Weighted clusters for the spin-1/2 Heisenberg model on the J₁–J₂ face-centred cubic lattice, J = (1, 0.3)

Spins 1/2 sit on the infinite J₁–J₂ face-centred cubic lattice. Its 3D cell has one site (A), and A(1,0,0) is A shifted by (1,0,0) cells. Each cell's nine bonds form two symmetry classes:
class 1, J₁ = 1: A–A(1,0,0), A–A(0,1,0), A–A(0,0,1), A–A(1,−1,0), A–A(1,0,1), A–A(0,1,1) (first neighbours, making a connected net)
class 2, J₂ = 0.3: A–A(1,1,1), A–A(1,−1,1), A–A(1,−1,−1) (second neighbours, making separate nets)
H = Σ J Sᵢ·Sⱼ counts each bond once, with ħ = 1. Bound the ground-state energy per site, e.

Bounds are rounded outwards (lower ones down, upper ones up), and a tiny safety margin can shift even round values. Gaps and percentages come from the printed numbers.

Let c₁, c₂ be the means of ⟨S·S⟩ over each class. Then e = 6c₁ + 0.9 c₂. Adding angular momenta shows 3c₁ ≥ −3/4 on a triangle (A, A(1,0,0), A(0,0,−1)) and 8c₁ + 2c₂ ≥ −3/2 on a 5-site simplex (A, A(1,0,0), A(0,0,−1), A(1,−1,0), A(0,−1,−1)). Multiplying by 0.8 and 0.45 and summing gives e ≥ −1.2750.

Any state bounds e from above. These repeat a unit along the given cell vectors, perhaps with commuting or disjoint gates on top, so that interval arithmetic can evaluate them on the infinite lattice.
optimized unit | repeated by | e ≤
four unentangled spins | (1,1,1) (1,0,2) (1,−1,−1) | −0.425 + 10⁻⁶
four spins with 36 commuting gates exp(−iθSᶻSᶻ), one a bond, in local axes | (1,1,1) (1,0,2) (1,−1,−1) | −0.6083
one 8-site cluster | (2,0,0) (1,0,2) (1,−2,0) | −0.5311
one 8-site cluster joined by two 4-site gates | (2,0,0) (1,0,2) (1,−2,0) | −0.5834

For Anderson's cluster bound, spread one cell's total couplings, 6 for c₁ and 0.9 for c₂, over the matching terms in a cluster, to make an operator W. Averaged over its symmetry copies, ⟨W⟩ = e in the ground state, so e ≥ λ for its lowest eigenvalue λ. The weights can be tuned, and other terms added with weights that cancel over equivalent places, since neither changes that average. These are six of 50 clusters tried with tuned weights, each the best trade-off of bound and simplicity in its size range, except V, picked as a weaker contrast:
I, a 5-site simplex: A, A(1,0,0), A(0,0,−1), A(1,−1,0), A(0,−1,−1)
II, a tetrahedron with four of its 36 neighbours: A, A(1,0,0), A(0,0,−1), A(0,−1,−1), A(1,−1,0), A(1,−1,−1), A(0,1,0), A(−1,0,−1)
III, a 5-site simplex with six of its 38 neighbours: A, A(1,0,0), A(0,0,−1), A(1,−1,0), A(0,−1,−1), A(1,−1,−1), A(0,−1,0), A(−1,0,−1), A(−1,0,0), A(0,1,0), A(1,0,1)
IV, A with twelve of its 18 neighbours: A, A(1,0,0), A(−1,0,0), A(0,1,0), A(0,−1,0), A(0,0,1), A(0,0,−1), A(1,−1,0), A(−1,1,0), A(1,0,1), A(−1,0,−1), A(0,1,1), A(0,−1,−1)
V, a class-2 square with nine of its 49 neighbours: A, A(1,1,1), A(2,0,0), A(1,−1,−1), A(1,0,0), A(0,1,1), A(0,−1,−1), A(2,1,1), A(2,−1,−1), A(−1,0,0), A(3,0,0), A(1,2,2), A(1,−2,−2)
VI, A with 14 of its 18 neighbours: A, A(−1,0,0), A(0,1,1), A(0,−1,−1), A(0,−1,0), A(0,0,1), A(−1,1,0), A(−1,0,−1), A(1,0,0), A(0,1,0), A(0,0,−1), A(1,−1,0), A(1,0,1), A(−1,1,1), A(−1,−1,−1)

The table has certified lower bounds on e, with the number of free weights in brackets. The gap is from a row's best bound to the best trial state's energy, relative to that energy's magnitude, 0.6083.
cluster | sites | bonds by class | equal weights | tuned weights | added pair terms | added four-site terms | gap | seconds
I | 5 | 8+2 | −1.2751 | −1.2751 (1) | none free | none free | 110% | <0.1
II | 8 | 18+4 | −1.2103 | −0.9889 (8) | −0.9884 (9) | −0.9281 (47) | 53% | 0.3
III | 11 | 27+8 | −1.1018 | −0.8762 (21) | −0.8748 (29) | not run | 44% | 0.8
IV | 13 | 36+12 | −0.9825 | −0.8180 (1) | none free | −0.8101 (4) | 33% | 1
V | 13 | 16+16 | −1.9734 | −1.9140 (4) | −1.8973 (8) | −1.8933 (85) | 211% | 17
VI | 15 | 44+14 | −0.9737 | −0.7796 (19) | −0.7748 (32) | not run | 27% | 15
On VI, tuned weights close 53% of the gap from −0.9737 and added pair terms 1.3%. The 11 sites of III beat the 13 of V by 1.0185.

Number the sites of IV from 1 to 13. Each row's terms share its weight evenly.
for | terms | equal weight | mean in a ground state of that W | tuned weight
c₁ | 1–2, 1–3, 1–4, 1–5, 1–6, 1–7, 1–8, 1–9, 1–10, 1–11, 1–12, 1–13 | 2 | −0.083 | 3.6
c₁ | 2–4, 2–7, 2–8, 2–10, 3–5, 3–6, 3–9, 3–11, 4–7, 4–9, 4–12, 5–6, 5–8, 5–13, 6–10, 6–12, 7–11, 7–13, 8–10, 8–13, 9–11, 9–12, 10–12, 11–13 | 4 | −0.200 | 2.4
c₂ | 2–12, 2–13, 3–12, 3–13, 4–10, 4–11, 5–10, 5–11, 6–8, 6–9, 7–8, 7–9 | 0.9 | −0.017 | 0.9
Equal weights let c₁ be −0.200 on 2–4 but −0.083 on the equivalent 1–2. Tuning gives these two terms the weights 0.10 and 0.30, and both means become −0.125 in a mixture of the tuned W's lowest states. For total Sᶻ = 1/2, 3/2, 5/2, 7/2, 9/2, W's lowest levels are −0.8180, −0.8180, −0.7705, −0.6500, −0.4500, and no other sector goes below the least of them. With these rounded weights, interval Cholesky factorization proves W ≥ −0.8180, so e ≥ −0.8180.

The best lower bound is the table's entry for VI with added pair terms, whose certificate isn't printed. So −0.7748 ≤ e ≤ −0.6083, which is 0.1833 to 0.3498 below the unentangled state's −0.425.
uncertified mean | optimum of cluster VI | best trial state | difference × coefficient in e
c₁ | −0.1327 | −0.1134 | 0.1158
c₂ | 0.0240 | 0.0799 | 0.0503
The last column adds up to 0.1661, which differs from cluster VI's gap of 0.1665 owing to rounding.

Retuning cluster IV, without added terms, at other values of J₂ gives these bounds, beside its uncertified means:
J₂ | e ≥ | c₁ | c₂
−0.3 | −1.0446 | −0.14 | 0.21
−0.1 | −0.9252 | −0.15 | 0.18
0.1 | −0.8340 | −0.14 | 0.12
0.5 | −0.9362 | −0.08 | −0.29
0.7 | −1.1159 | −0.05 | −0.38
1.1 | −1.6637 | −0.01 | −0.48
Used as a trial state at another J₂, the original ground state has energy e + (3c₂)(J₂ − 0.3), which can't be below that row's bound. Since e ≤ −0.6083, J₂ = 0.7 gives c₂ ≥ (−1.1159 + 0.6083)/1.2 ≥ −0.423 and J₂ = −0.3 gives c₂ ≤ (−1.0446 + 0.6083)/(−1.8) ≤ 0.243.